Blume–Emery–Griffiths model on the square lattice, with J₁, J₂, J₃, J₄, K₁ and D

The infinite square lattice consists of the integer points (x, y), with metric R² = x² + y². Each site has a spin S = 0 or ±1, and H = Σ J SᵢSⱼ + Σ K Sᵢ²Sⱼ² + Σ D Sᵢ², counting each pair once, with couplings labelled by symmetry class.

class | R² | example | pairs per site
1 | 1 | (0,0) to (1,0) | 2
2 | 2 | (0,0) to (1,1) | 2
3 | 4 | (0,0) to (2,0) | 2
4 | 5 | (0,0) to (2,1) | 4

Bound the ground-state energy per site, E₀, for (J₁, J₂, J₃, J₄, K₁, D) = (8, 1, 3, 1, 7, 3), (3, 1, 1, 1, 3, 2) and (−5, 1, −1, 1, 3, −2).

With spatial averages Q = ⟨S²⟩, C = ⟨SᵢSⱼ⟩ and X = ⟨Sᵢ²Sⱼ²⟩, the energy per site is E = 2J₁C₁ + 2J₂C₂ + 2J₃C₃ + 4J₄C₄ + 2K₁X₁ + DQ. An inequality that holds in every state of a small cluster can be averaged over all the cluster's symmetry images. That makes it a linear constraint on these moments in any configuration, periodic or not. Below, a, b, c, … are the values on a cluster's sites, in order, and brackets give the classes of their pairs. Each step adds a constraint that the last optimum violates, and minimizes E again. The steps were picked from a wider search, with the final certificate known.

For (8, 1, 3, 1, 7, 3), E = 3Q + 16C₁ + 2C₂ + 6C₃ + 4C₄ + 14X₁. Term by term, E ≥ −28 at the moments (Q, C₁, C₂, C₃, C₄, X₁) = (0, −1, −1, −1, −1, 0).
On the pair a (0,0), b (1,0) [in class 1], ab + a²b² ≥ 0 in all 3² states, so L₁ = C₁ + X₁ ≥ 0. It was −1 at the last optimum; now linear programming gives E ≥ −14 at (0, −1, −1, −1, −1, 1).
On (0,0), (2,1) [in class 4], a² + b² + 2ab ≥ 0 in all 3² states, so L₂ = Q + C₄ ≥ 0. It was −1; now E ≥ −11 at (1, −1, −1, −1, −1, 1).
On the straight row a (0,0), b (1,0), c (2,0) [ab, bc in class 1; ac in 3], a² + c² + ab + 2ac + bc ≥ 0 in all 3³ states, so L₃ = Q + C₁ + C₃ ≥ 0. It was −1; now E ≥ −9 at (1, 0, −1, −1, −1, 0).
On the sites of L₁, −a² − b² + a²b² ≥ −1 in all 3² states, so L₄ = 1 − 2Q + X₁ ≥ 0. It was −1; now E ≥ −11/2 at (1/2, 0, −1, −1/2, −1/2, 0).
On a (−1,0), b (0,0), c (1,0), d (0,2) [ab, bc in 1; ac, bd in 3; ad, cd in 4], a² + c² + d² + ab + 2ac + 2ad + bc + bd + 2cd ≥ 0 in all 3⁴ states, so L₅ = 3Q + 2C₁ + 3C₃ + 4C₄ ≥ 0. It was −2; now E ≥ −7/2 at (1/2, 0, −1, −1/2, 0, 0).
On the square a (0,−1), b (−1,0), c (1,0), d (0,1), add these lines, whose means follow the arrows:
  a² + b² + c² + d² → 4Q
  2(ab + ac + bd + cd) → 8C₂
  2(ad + bc) → 4C₃
Over 3⁴ states the least sum is 0, so L₆ = Q + 2C₂ + C₃ ≥ 0. It was −2; now E ≥ −3/2 at (1/2, 0, 0, −1/2, 0, 0).
The certificate is E + 3/2 = 12L₁ + 2L₃ + (3/2)L₄ + L₅ + L₆ + (1/2)X₁, in which no term is negative. From above, a search of periodic cells suggests S = −1 where x − y ≡ 0 mod 4; S = +1 for 2; otherwise S = 0 (4-site cell). Per cell SᵢSⱼ sums to 0 over 8, 0 over 8, −4 over 8 and 0 over 16 pairs, which matches the optimum, so E₀ = −3/2.
Relative to the ordering energy (a uniformly random configuration’s energy minus this one’s), 74/9 + 3/2 = 175/18, the gap went 273%, 129%, 98%, 77%, 41%, 21%, 0, and dropping one constraint reopens it to 123% (L₁), 15% (L₃), 15% (L₄), 26% (L₅) or 21% (L₆). As C₄ = (1/4)L₁ − (3/4)L₃ + (1/4)L₅ − (1/4)X₁, any configuration within ε of E₀ has −(1/2)ε ≤ C₄ ≤ (1/4)ε.

For (3, 1, 1, 1, 3, 2), E = 2Q + 6C₁ + 2C₂ + 2C₃ + 4C₄ + 6X₁. With L₁ to L₆, E ≥ −2 at (1, −1, −1, 1, −1, 1).
On (0,0), (2,1), (1,2) [bc in 2; ab, ac in 4], b² + c² + ab + ac + 2bc ≥ 0 in all 3³ states, so L₇ = Q + C₂ + C₄ ≥ 0. It was −1; now E ≥ −4/5 at (1/2, 0, −1/5, −1/10, −3/10, 0).
On a (0,0), b (1,0), c (2,0), d (0,1), e (2,1), f (0,2), g (2,2), add:
  2(d² + e² + f² + g²) → 8Q
  2(df + eg) + ab + ad + bc + ce → 8C₁
  2(bd + be) → 4C₂
  4de + 2(af + cg) → 8C₃
  4(dg + ef) + 2(ae + bf + bg + cd) → 16C₄
  2(d²f² + e²g²) + a²b² + a²d² + b²c² + c²e² → 8X₁
Over 3⁷ states the least sum is 0, so L₈ = 2Q + 2C₁ + C₂ + 2C₃ + 4C₄ + 2X₁ ≥ 0. It was −3/5; now E ≥ −1/2 at (7/8, −3/4, −1/2, 1/8, −3/8, 3/4).
On a (0,−1), b (1,−1), c (−1,0), d (0,0), e (1,0), f (2,0), g (0,1), k (1,1), add:
  2(a² + b² + c² + f² + g² + k²) → 12Q
  3(ab + ad + be + dg + ek + gk) + cd + de + ef → 21C₁
  2(ac + ae + bd + bf + cg + dk + eg + fk) → 16C₂
  4(ag + bk) + 2(ce + df) → 12C₃
  4(af + ak + bc + bg + ck + fg) → 24C₄
  a²b² + a²d² + b²e² + c²d² + d²e² + d²g² + e²f² + e²k² + g²k² → 9X₁
Over 3⁸ states the least sum is 0, so L₉ = 12Q + 21C₁ + 16C₂ + 12C₃ + 24C₄ + 9X₁ ≥ 0. It was −14; now E ≥ 0 at (0, 0, 0, 0, 0, 0).
The certificate is E = (31/10)L₁ + (2/5)L₈ + (1/10)L₉ + (6/5)X₁. Take S = 0 everywhere. Per cell SᵢSⱼ sums to 0 over 2, 0 over 2, 0 over 2 and 0 over 4 pairs, which matches the optimum, so E₀ = 0.
Relative to the ordering energy, 4, the gap went 50%, 20%, 13%, 0, and dropping one constraint reopens it to 78% (L₁), 4.2% (L₈) or 13% (L₉).

For (−5, 1, −1, 1, 3, −2), E = −2Q − 10C₁ + 2C₂ − 2C₃ + 4C₄ + 6X₁. With L₁ to L₉, E ≥ −15 at (1/2, 1, 0, 1, −1/2, 0).
On the sites of L₁, −ab + a²b² ≥ 0 in all 3² states, so L₁₀ = −C₁ + X₁ ≥ 0. It was −1; now E ≥ −12 at (1, 1, 0, 1, −1, 1).
On the square a (0,0), b (1,0), c (0,1), d (1,1) [ab, ac, bd, cd in 1; ad, bc in 2], the integer N = a−b−c+d has ⟨N⟩ = 0 and ⟨N²⟩ = 4Q − 8C₁ + 4C₂, so N(N−1) ≥ 0 gives L₁₁ = Q − 2C₁ + C₂ ≥ 0. It was −1; now E ≥ −10 at (1, 1, 1, 1, −1, 1).
On the rectangle a (0,0), b (2,0), c (0,1), d (2,1) [ac, bd in 1; ab, cd in 3; ad, bc in 4], N = a−b−c+d has ⟨N⟩ = 0 and ⟨N²⟩ = 4Q − 4C₁ − 4C₃ + 4C₄, so N(N−1) ≥ 0 gives L₁₂ = Q − C₁ − C₃ + C₄ ≥ 0. It was −2; now E ≥ −38/7 at (1, 1, 1, −5/7, −5/7, 1).
On the sites of L₉, add:
  −2(a² + b² + d² + e² + g² + k²) → −12Q
  −4(ab + gk) − 5(ad + be + dg + ek) − 6de → −34C₁
  2(ae + bd + dk + eg) → 8C₂
  −2(ce + df) → −4C₃
  3(ak + bg) + 2(af + bc + ck + fg) → 14C₄
  4(a²b² + g²k²) + 2(a²d² + b²e² + c²d² + d²e² + d²g² + e²f² + e²k²) → 22X₁
Over 3⁸ states the least sum is −14, so L₁₃ = 7 − 6Q − 17C₁ + 4C₂ − 2C₃ + 7C₄ + 11X₁ ≥ 0. It was −32/7; now E ≥ −18/5 at (1, 1, 1, 1/5, 1/5, 1).
On a (0,0), b (1,0), c (2,0), d (0,1), e (1,1), f (2,1), g (0,2), k (1,2), l (2,2), add:
  −2(a² + c² + g² + l²) − 6(b² + d² + f² + k²) − 16e² → −48Q
  −8(ab + ad + bc + be + cf + de + dg + ef + ek + fl + gk + kl) → −96C₁
  2(bd + bf + dk + fk) + ae + ce + eg + el → 12C₂
  −5(ac + ag + cl + gl) − 8(bk + df) → −36C₃
  6(af + ak + bg + bl + cd + ck + dl + fg) → 48C₄
  8(b²e² + d²e² + e²f² + e²k²) + 5(a²b² + a²d² + b²c² + c²f² + d²g² + f²l² + g²k² + k²l²) → 72X₁
Over 3⁹ states the least sum is −48, so L₁₄ = 4 − 4Q − 8C₁ + C₂ − 3C₃ + 4C₄ + 6X₁ ≥ 0. It was −4/5; now E ≥ −154/45 at (37/45, 41/45, 1, −11/45, −7/45, 41/45).
On the sites of L₉, add:
  −(ab + cd + ef + gk) − 3(ad + be + dg + ek) → −16C₁
  2(ag + bk) − 2(ce + df) → 0, in class 3
  2(af + bc + ck + fg) → 8C₄
  a²b² + a²d² + b²e² + c²d² + d²g² + e²f² + e²k² + g²k² → 8X₁
Over 3⁸ states the least sum is −4, so L₁₅ = 1 − 4C₁ + 2C₄ + 2X₁ ≥ 0. It was −17/15; now E ≥ −27/8 at (9/16, 1/4, −1/16, 1/16, −1/4, 1/4).
The certificate is E + 27/8 = (3/4)L₁₀ + (5/12)L₁₁ + (7/12)L₁₂ + (1/3)L₁₃ + (1/4)L₁₄ + (1/24)L₁₅. Take S = −1 at (0,0), (1,0), (3,0), (0,1), (0,3); S = +1 at (2,1), (1,2), (2,2), (3,2), (2,3); otherwise S = 0, with periods (4,0), (0,4) (16-site 4×4 cell). Per cell SᵢSⱼ sums to 8 over 32, 0 over 32, 0 over 32 and −16 over 64 pairs, and the moments are (5/8, 1/4, 0, 0, −1/4, 1/4), so −27/8 ≤ E₀ ≤ −13/4. The gap, (5/12)·(1/8) + (7/12)·(1/8) = 1/8, comes from L₁₁ = 1/8 and L₁₂ = 1/8. The search did not close it.
Relative to the ordering energy, 4/3 + 13/4 = 55/12, the gap went 256%, 191%, 147%, 48%, 7.6%, 3.8%, 2.7%, and dropping one constraint widens it to 5.5% (L₁₀), 16% (L₁₁), 4.0% (L₁₂), 5.2% (L₁₃), 5.5% (L₁₄) or 3.8% (L₁₅). The simpler choice of S = −1 at (0,0); S = +1 at (1,1), (2,1), (1,2), (2,2); otherwise S = 0, with periods (3,0), (0,3) (9-site 3×3 cell) has moments (5/9, 2/9, −1/9, 2/9, −1/9, 2/9), so the certificate's nonzero terms are L₁₃ = 2/3, L₁₄ = 1/9 and L₁₅ = 1/3, and it lies (1/3)·(2/3) + (1/4)·(1/9) + (1/24)·(1/3) = 19/72 above the lower bound.

The searches whose results were kept took 2 s.